O(3) quantum rotors on the square tube

Each site of the infinite square tube (four legs, joined by a ring of rungs at every step) has a unit vector n with 3 components, whose squared angular momentum L² has levels l(l + 1). A site has 2 leg bonds and 2 rung bonds.
H = ½ Σ L_i² − (3/2) Σ_leg n_i·n_j − (3/2) Σ_rung n_i·n_j.
Bound the ground-state energy per site, e.

Bounds are rounded outwards (lower ones down, upper ones up). Gaps come from the printed bounds.

Write the coupling as −3n·γn, where the matrix γ has 1/4 on leg bonds and 1/4 on rung bonds. Then −1 ≤ γ ≤ 1, and dropping L² gives e ≥ −3. Next give each bond the share |γ_ij| of its ends' kinetic energy. Its ground state is rotation invariant, and there it is |γ_ij| times the pendulum L² − 6 cos θ, with cos θ = n_i·n_j, which is tridiagonal on the zonal harmonics C_l, since cos θ C_l = ((l + 1)C_(l+1) + l C_(l−1))/(2l + 1). Its off-diagonal entries are negative, so putting any positive numbers in place of the C_l bounds it by the least ratio of a row's value to its C_l. Successive ratios C_l/C_(l−1) = 0.51, 0.285, 0.177, 0.136, 1, 1, … give at least −3.062. The shares add up to ½ per site, so e ≥ −1.531.

Completing a square gives L_i² ≥ div F_i − F_i² for any tangent field F_i. For a matrix B = b(γ), let F_i be the part of (Bn)_i tangent to the sphere, and s = n_i·(Bn)_i. Then L_i² ≥ 2(B_ii − s) + s² − (Bn)_i², and s² − 2s ≥ −1. What is left of H is a quadratic form in unit vectors, which its extreme eigenvalue bounds, so
e ≥ tr b − 1/2 − ½ max(b² + 6γ),
with the trace taken per site and the maximum over −1 ≤ γ ≤ 1. Closed walks, with steps u = 1/4 and v = 1/4, give tr γ² = 2u² + 2v² = 1/4, tr γ⁴ = 6u⁴ + 24u²v² + 8v⁴ = 19/128 and tr γ⁶ = 20u⁶ + 180u⁴v² + 240u²v⁴ + 32v⁶ = 59/512, while tr γ = tr γ³ = tr γ⁵ = 0.
b = 2.04 − 1.47γ has tr b = 2.04 and b² + 6γ = 4.1616 + 0.0024γ + 2.1609γ² ≤ 6.325, so e ≥ −1.623.
b = 2.43 − 1.46γ − 0.71γ² has tr b = 2.2525 and b² + 6γ = 5.9049 − 1.0956γ − 1.319γ² + 2.0732γ³ + 0.5041γ⁴ ≤ 6.068, so e ≥ −1.282.
b = 2.46 − 1.22γ − 0.62γ² − 0.41γ³ has tr b = 2.305 and b² + 6γ = 6.0516 − 0.0024γ − 1.562γ² − 0.5044γ³ + 1.3848γ⁴ + 0.5084γ⁵ + 0.1681γ⁶ ≤ 6.052, so e ≥ −1.221.
The spherical model's b = √(6 − 6γ) has tr b ≥ 2.3388 by Gauss quadrature, so e ≥ −1.162, which is the spin-wave energy less 1/2.

From above, independent rotors with |ψ|² = exp(κ cos θ) have ⟨cos θ⟩ = m(κ) = coth κ − 1/κ and energy ¼κm − 3m². At κ = 4.3, m = 0.7678 and e ≤ −0.943. If |ψ|² is the distribution of the directions of correlated Gaussian vectors, the bound is only −0.689.

The table collects the lower bounds, by the degree of b. Gaps to −0.943 are relative to the best trial state's |e|, 0.943.
method | e ≥ | gap | seconds
single bonds | −1.531 | 62% | –
degree 1 | −1.623 | 72% | 0.006
degree 2 | −1.282 | 36% | 0.02
degree 3 | −1.221 | 29% | 0.01
degree 5 | −1.180 | 25% | 0.02
degree 8 | −1.170 | 24% | 0.06
square root | −1.162 | 23% | 0.2
So −1.162 ≤ e ≤ −0.943. Second-order perturbation theory gives −(9/4 + 9/4)/6 ≈ −0.750, above a trial state. Spin waves give −3 + 2.339 ≈ −0.66, above a trial state.

With N components, the coupling scaled as N(N − 1), and the better lower bound's gap relative to the size of the upper bound:
N | factor | e ≥ (bonds) | e ≥ (square root) | e ≤ | state | gap
2 | 1/3 | −0.536 | −0.450 | −0.352 | product | 28%
5 | 10/3 | −4.93 | −3.46 | −2.86 | product | 21%
9 | 12 | −17.32 | −11.60 | −9.83 | Gaussian | 18%
16 | 40 | −57.00 | −37.19 | −33.93 | Gaussian | 9.6%
32 | 496/3 | −233.80 | −150.00 | −143.29 | Gaussian | 4.7%